Quantum Max Cut on a graph with 5 vertices and 7 edges, with weights

On 5 qubits, hᵢⱼ = (1 − SWAPᵢⱼ)/2 projects on a singlet. Bound the top eigenvalue λ of Σ w hᵢⱼ over the 7 edges:
w = 3 on 3–4, 3–5, 4–5
w = 2 on 2–3, 2–4, 2–5
w = 1 on 1–2

Bounds are rounded outwards (lower ones down, upper ones up). Percentages come from the printed bounds, and the share of λ that the matching achieves is rounded down.

Any state's score bounds λ from below. A maximum cut, {1,4,5} | {2,3}, misses 2–3, 4–5, and scores 11/2 as a product state. Singlets on the matching 2–3, 4–5 leave 1/4 on the other edges, and score 5 + 11/4 = 7.75.

From above, a star of d edges has Σh ≤ (d+1)/2, so the positive parts of 2⟨h⟩ − 1 form a fractional matching. Its dual, yᵢ + yⱼ ≥ w with y = 3/2 on {3,4,5} and 1 on {2} (0 elsewhere), gives λ ≤ (16 + 5.5)/2 = 10.75.

Squares of Hermitian operators are nonnegative, and expand by h² = h and {hᵢⱼ, hᵢₖ} = (hᵢⱼ + hᵢₖ − hⱼₖ)/2.
  (5 − h₁₂ − 3(h₂₃ + h₂₄ + h₂₅))² = 25 − 4.5(h₁₂ + h₃₄ + h₃₅ + h₄₅) − 10.5(h₂₃ + h₂₄ + h₂₅) − 1.5(h₁₃ + h₁₄ + h₁₅), weight 8
  (7 − 2h₁₂ − 4(h₂₃ + h₂₄ + h₂₅))² = 49 − 12h₁₂ − 20(h₂₃ + h₂₄ + h₂₅) − 4(h₁₃ + h₁₄ + h₁₅) − 8(h₃₄ + h₃₅ + h₄₅), weight 3
  (3 − 2(h₃₄ + h₃₅ + h₄₅))² = 9 − 6(h₃₄ + h₃₅ + h₄₅), weight 26
The weighted sum is ≥ 0, with constant 8×25 + 3×49 + 26×9 = 581. Dropping non-edges, each coefficient of −h should reach 72w:
  1–2: 8×4.5 + 3×12 = 72
  2–3, 2–4, 2–5: 8×10.5 + 3×20 = 144
  3–4, 3–5, 4–5: 8×4.5 + 3×8 + 26×6 = 216
So λ ≤ 581/72 < 8.0695.

Diagonalization certifies 7.86602 ≤ λ ≤ 7.86603. Measured from the lower end, the stars are 37% off and these squares 2.6%. At level k of a hierarchy, a semidefinite program finds the best sum of squares of degree-k polynomials in Paulis or swaps:
  Pauli level 1 (4 moments): λ ≤ 8.6251, 9.7% off
  swap level 1 (8 moments): λ ≤ 7.86603, <0.001% off
  Pauli level 2 (8 moments): λ ≤ 7.86603, <0.001% off
  swap level 2 (8 moments): λ ≤ 7.86603, <0.001% off

Total spin 5/2 scores 0. For each lower total spin S, the top eigenvalue, and its bound from swap level 1 with ⟨hS²⟩ = S(S+1)⟨h⟩ imposed:
  S = 3/2, irrep [4,1], dimension 5 − 1 = 4: 5.5; bound 5.501
  S = 1/2, irrep [3,2], dimension 10 − 5 = 5: x/2 ≈ 7.866, where x² − 28x + 193 = 0; bound 7.867
Only S = 1/2 has a bound reaching λ.

By the printed squares alone, the matching achieves 7.75/8.0695 ≥ 96.0% of λ.